H₅⁴⁺ as a centred square, lowest π state: a lower bound from the local energy of a combination of Slater functions

An electron moves around these fixed nuclei, with positions (x, y, z) in bohr:
  1: charge 1 at (0, 0, 0)
  2: charge 1 at (6, 0, 0)
  3: charge 1 at (0, 6, 0)
  4: charge 1 at (−6, 0, 0)
  5: charge 1 at (0, −6, 0)
E is the lowest level that is odd in z. In atomic units, without the constant repulsion between the nuclei, H = −∇²/2 + V, where V is the sum over the nuclei of −(charge)/(distance from the nucleus). The lowest such state is χ = z times a positive function, as it has no nodes beyond those that its symmetry forces. Since ∇²χ = 0, ∇²(χf) = χΔf, where Δf = ∇²f + 2∇χ·∇f/χ.
A variational calculation with many Gaussians gives E ≈ −0.7272 (computed). The task is to prove a lower bound without a basis set.

Terms that are alike share a coefficient, and are written as sums:
  Σ is over all the nuclei
  Σ_A is over nucleus 1
  Σ_B is over nuclei 2, 3, 4 and 5
  Σ_K is over the pairs (1, 2), (1, 3), (1, 4) and (1, 5), 6.0 apart
  Σ_L is over the pairs (2, 3), (2, 5), (3, 4) and (4, 5), 8.5 apart
  Σ_T is over the triples (1, 2, 3), (1, 2, 5), (1, 3, 4) and (1, 4, 5)
Inside a sum, a, b and d are the electron's distances from the first, second and third nucleus. So |∇a| = 1 and Δa = 4/a, and c = ∇a·∇b is the cosine of the angle between the directions to the two nuclei. Also r² = x² + y² + z².

For a positive function P, which may have cusps but no kink across a surface, the local energy of φ = χP is
  W = Hφ/φ = V − ΔP/(2P).
For any state ψ of this symmetry, integration by parts gives ⟨ψ|H − W|ψ⟩ = ∫|∇ψ − ψ∇φ/φ|²/2 ≥ 0, so E ≥ inf W (Barta's inequality). If P is a linear combination of fixed functions, W ≥ a given bound is one linear constraint on the coefficients for each point, so the best bound comes from linear programs, and needs no integrals. Only a few constraints are active. Adding a multiple of f to P changes W at the rate ((V − W)f − Δf/2)/P. The sum of these rates, weighted by the active constraints' Lagrange multipliers, is the rate at which the best bound starts to change, so it gives the coefficient's sign. The exception is an f that outgrows P far away, as a negative coefficient would then make P negative. Limits are for ε → 0⁺. Where W diverges, the constraint is that its leading coefficient is not negative, and the rates are those of that coefficient. The rates use the printed coefficients. Multipliers and optimized values are only computed. The multipliers add up to 1, apart from those where W diverges, and negligible ones are left out. “Proved” means that P > 0 and W ≥ the bound were verified for all configurations by interval arithmetic on boxes, with 1/r as a coordinate far away, and with each pole bounded through its coefficient. Proved bounds are rounded down, and the gaps and their percentages come from the bounds and E as printed.

Far away, W tends to −k²/2 if P falls off as exp(−kr), so the bound can only approach E if k ≤ √(−2E) ≈ 1.21. Start with equal orbitals on all the nuclei, P = Σ(exp(−a)). At a nucleus, W has a pole with coefficient 2/P minus the charge. For one nucleus of each kind:
  nucleus 1: P ≈ 1.010, coefficient 0.980
  nucleus 2: P ≈ 1.003, coefficient 0.994
No pole is negative, and E ≥ −0.96 is proved, which leaves a gap of 0.23 to the computed E. W is lowest at (2.6, 2.6, 0), 3.7 from nucleus 1, which is constraint (1).

Each new term comes from a scan of simple ones, with exponents and constants sized from the variational calculation. Every candidate in turn is added, with all the coefficients roughly optimized, and is set aside if that fails or makes them very large. One of the rest is picked by how close its bound comes to the computed E, with a penalty for a long formula. The other candidates shown are sampled afterwards, favouring those that gain, but leaving out any that beat it or nearly tie. Pairs of the candidates shown are tried too, though some may be skipped. A pair is kept only if it looks clearly better than those tried that include the term picked and have no tiny coefficient. The search also tries dropping a term that it added earlier. These tries are reported only when they are adopted.

Round 1. About 70 candidates are tried for a term βf, including these:
  f = Σ_L(exp(−0.8a − 0.2b) + exp(−0.2a − 0.8b)), Δf = Σ_L((−3.2/a − 0.8/b + 0.04(17 + 8c)) exp(−0.8a − 0.2b) + (−0.8/a − 3.2/b + 0.04(17 + 8c)) exp(−0.2a − 0.8b)).
  f = Σ_L(exp(−b)/(3 + a) + exp(−a)/(3 + b)), Δf = Σ_L((−4/(a(3 + b)) + 1/(3 + b) − 4/(b(3 + b)²) + 2c/(3 + b)² + 2/(3 + b)³) exp(−a) + (−4/(b(3 + a)) + 1/(3 + a) − 4/(a(3 + a)²) + 2c/(3 + a)² + 2/(3 + a)³) exp(−b)).
  f = Σ_K((a + b) exp(−0.5a − 0.5b)), Δf = Σ_K((4/a + 4/b − 6 − 2a/b − 2b/a + 0.5a + 0.5b − 2c + 0.5ac + 0.5bc) exp(−0.5a − 0.5b)). It outgrows P far away, so β ≥ 0.
  f = Σ_K(exp(−a)/(3 + b)), Δf = Σ_K((−4/(a(3 + b)) + 1/(3 + b) − 4/(b(3 + b)²) + 2c/(3 + b)² + 2/(3 + b)³) exp(−a)).
  f = Σ_L(ab exp(−0.5a − 0.5b)), Δf = Σ_L((4a/b + 4b/a − 3a − 3b + 2c + 0.5ab − ac − bc + 0.5abc) exp(−0.5a − 0.5b)). It outgrows P far away, so β ≥ 0.
  f = Σ_A(exp(−a)/(3 + a)), Δf = Σ_A((−4/(a(3 + a)) + 1/(3 + a) − 4/(a(3 + a)²) + 2/(3 + a)² + 2/(3 + a)³) exp(−a)).
With all the coefficients optimized again:
  f | rate at (1) | best β | bound
  Σ_L(exp(−0.8a − 0.2b) + exp(−0.2a − 0.8b)) | 0.15 | 1.6 | −0.901
  Σ_L(exp(−b)/(3 + a) + exp(−a)/(3 + b)) | 0.0076 | 4.5 | −0.948
  Σ_K((a + b) exp(−0.5a − 0.5b)) | 1.5 | 0.93 | −0.789
  Σ_K(exp(−a)/(3 + b)) | 0.012 | 5.9 | −0.944
  Σ_L(ab exp(−0.5a − 0.5b)) | 1.6 | 0.35 | −0.901
  Σ_A(exp(−a)/(3 + a)) | −0.0035 | −1.8 | −0.952
Keep Σ_K((a + b) exp(−0.5a − 0.5b)), so that P = Σ(exp(−a)) + β Σ_K((a + b) exp(−0.5a − 0.5b)).
With β = 1, E ≥ −0.789 is proved, which leaves a gap of 0.062.
At the optimum, the active constraint is:
  (1) (0, 2.1, 0), 2.1 from nucleus 1: multiplier 1

Round 2. About 70 candidates are tried for a term γf, including these:
  f = Σ_T(abd exp(−0.34a − 0.34b − 0.34d)).
  f = Σ_L(ab exp(−0.5a − 0.5b)). It outgrows P far away, so γ ≥ 0.
  f = Σ_T(exp(−0.34a − 0.34b − 0.34d)).
  f = Σ_B(a³ exp(−a)), Δf = Σ_B((18a − 10a² + a³) exp(−a)). It outgrows P far away, so γ ≥ 0.
  f = exp(−1.5√(10 + r²)), Δf = (2.25r²/(10 + r²) + 1.5r²/((10 + r²)√(10 + r²)) − 7.5/√(10 + r²)) exp(−1.5√(10 + r²)).
  f = Σ_B(exp(−1.5a)), Δf = Σ_B((2.25 − 6/a) exp(−1.5a)).
  f = Σ_B(exp(−a)/(10 + a)), Δf = Σ_B((−4/(a(10 + a)) + 1/(10 + a) − 4/(a(10 + a)²) + 2/(10 + a)² + 2/(10 + a)³) exp(−a)).
With all the coefficients optimized again:
  f | rate at (1) | best γ | bound
  Σ_T(abd exp(−0.34a − 0.34b − 0.34d)) | −0.88 | −0.0014 | −0.788
  Σ_L(ab exp(−0.5a − 0.5b)) | −0.097 | no gain (meaning under about 1% of what is left to gain)
  Σ_T(exp(−0.34a − 0.34b − 0.34d)) | 0.0044 | 2.6 | −0.776
  Σ_B(a³ exp(−a)) | −0.77 | no gain
  exp(−1.5√(10 + r²)) | 0.00090 | 36 | −0.771
  Σ_B(exp(−1.5a)) | −0.0030 | −0.44 | −0.787
  Σ_B(exp(−a)/(10 + a)) | −0.00098 | −7.5 | −0.780
Keep exp(−1.5√(10 + r²)), so that P = Σ(exp(−a)) + β Σ_K((a + b) exp(−0.5a − 0.5b)) + γ exp(−1.5√(10 + r²)).
With γ = 40 and β = 1.4, E ≥ −0.773 is proved, which leaves a gap of 0.046.
At the optimum, the active constraints are:
  (1) (2.7, 0, 0), 2.7 from nucleus 1: multiplier 0.95
  (2) (0.6, 0, 0), 0.60 from nucleus 1: multiplier 0.05

Round 3. About 70 candidates are tried for a term δf, including these:
  f = Σ_K(exp(−0.8a − 0.2b)), Δf = Σ_K((−3.2/a − 0.8/b + 0.04(17 + 8c)) exp(−0.8a − 0.2b)).
  f = r² exp(−√(10 + r²)), Δf = (10 + r⁴/(10 + r²) + r⁴/((10 + r²)√(10 + r²)) − 9r²/√(10 + r²)) exp(−√(10 + r²)). It outgrows P far away, so δ ≥ 0.
  f = Σ_K(exp(−0.5a − 0.5b)), Δf = Σ_K((−2/a − 2/b + 0.5 + 0.5c) exp(−0.5a − 0.5b)).
  f = Σ_L((a + b)² exp(−0.5a − 0.5b)), Δf = Σ_L((8(a + b)/a − 2(a + b)²/a + 8(a + b)/b − 2(a + b)²/b + 4(1 + c) − 4(1 + c)(a + b) + 0.5(1 + c)(a + b)²) exp(−0.5a − 0.5b)). It outgrows P far away, so δ ≥ 0.
  f = Σ_K((a² − b²) exp(−1.5a)), Δf = Σ_K((−12a + 6b²/a + 2.25a² − 2.25b² + 6bc) exp(−1.5a)).
  f = Σ_A(a³ exp(−a)), Δf = Σ_A((18a − 10a² + a³) exp(−a)). It outgrows P far away, so δ ≥ 0.
With all the coefficients optimized again:
  f | rates at (1), (2) | weighted sum | best δ | bound
  Σ_K(exp(−0.8a − 0.2b)) | 0.0049, 0.28 | 0.019 | 4.6 | −0.756
  r² exp(−√(10 + r²)) | −0.023, −0.090 | −0.026 | no gain
  Σ_K(exp(−0.5a − 0.5b)) | 0.015, 0.0031 | 0.014 | 1.0 | −0.759
  Σ_L((a + b)² exp(−0.5a − 0.5b)) | −0.21, −0.92 | −0.25 | no gain
  Σ_K((a² − b²) exp(−1.5a)) | 0.93, −60 | −2.1 | −0.021 | −0.762
  Σ_A(a³ exp(−a)) | −0.30, −0.99 | −0.33 | no gain
Keep Σ_K(exp(−0.8a − 0.2b)), so that P = Σ(exp(−a)) + β Σ_K((a + b) exp(−0.5a − 0.5b)) + γ exp(−1.5√(10 + r²)) + δ Σ_K(exp(−0.8a − 0.2b)).
With δ = 5, γ = 30 and β = 5, E ≥ −0.757 is proved, which leaves a gap of 0.030.
At the optimum, the active constraints are:
  (1) (0, 2.8, 0), 2.8 from nucleus 1: multiplier 0.82
  (2) (0, 0, 2.8), 2.8 from nucleus 1: multiplier 0.09
  (3) (4.7, 0, 0), 1.3 from nucleus 2: multiplier 0.09

Round 4. So far k = 1. Try other values in P = Σ(exp(−ka)) + β Σ_K((a + b) exp(−0.5ka − 0.5kb)) + γ exp(−1.5√(10 + r²)) + δ Σ_K(exp(−0.8ka − 0.2kb)), optimizing the coefficients for each:
  k = 0.86: −0.7967
  k = 0.96: set aside (meaning that the optimization failed, or made a coefficient far larger)
  k = 1: −0.7561
  k = 1.1: set aside
  k = 1.2: set aside
So k stays at 1.

Round 5. About 70 candidates are tried for a term ηf, including these:
  f = Σ_K(exp(−a)/(10 + b)), Δf = Σ_K((−4/(a(10 + b)) + 1/(10 + b) − 4/(b(10 + b)²) + 2c/(10 + b)² + 2/(10 + b)³) exp(−a)).
  f = Σ_A(exp(−a)/(10 + a)), Δf = Σ_A((−4/(a(10 + a)) + 1/(10 + a) − 4/(a(10 + a)²) + 2/(10 + a)² + 2/(10 + a)³) exp(−a)).
  f = Σ_K(exp(−0.5a − 0.5b)).
With all the coefficients optimized again:
  f | rates at (1), (2), (3) | weighted sum | best η | bound
  Σ_K(exp(−a)/(10 + b)) | −0.00043, −0.0000078, −0.00061 | −0.00041 | −24 | −0.7512
  Σ_A(exp(−a)/(10 + a)) | −0.00020, −0.000038, −0.00019 | −0.00018 | −38 | −0.7527
  Σ_K(exp(−0.5a − 0.5b)) | 0.0038, −0.00079, 0.0076 | 0.0037 | 0.91 | −0.7536
Keep Σ_K(exp(−a)/(10 + b)), so that P = Σ(exp(−a)) + β Σ_K((a + b) exp(−0.5a − 0.5b)) + γ exp(−1.5√(10 + r²)) + δ Σ_K(exp(−0.8a − 0.2b)) + η Σ_K(exp(−a)/(10 + b)).
With η = −20, δ = 6.3, γ = −12 and β = 1.6, E ≥ −0.752 is proved, which leaves a gap of 0.025.

So far, P = Σ(exp(−a)) + 1.6 Σ_K((a + b) exp(−0.5a − 0.5b)) − 12 exp(−1.5√(10 + r²)) + 6.3 Σ_K(exp(−0.8a − 0.2b)) − 20 Σ_K(exp(−a)/(10 + b))
gives E ≥ −0.752. The gap is 3.4% of the binding energy, −E.

The search went further. Those steps are left out, as each gained little or was not proved, but they did lead to a better bound. The best one proved is E ≥ −0.749, which leaves a gap of 0.022, and comes from
  P = Σ(exp(−a)) + 1.9 Σ_K((a + b) exp(−0.5a − 0.5b)) + 11 Σ_K(exp(−0.8a − 0.2b)) − 53 Σ_K(exp(−a)/(10 + b)) + 10 Σ_A(exp(−a)/(3 + a)).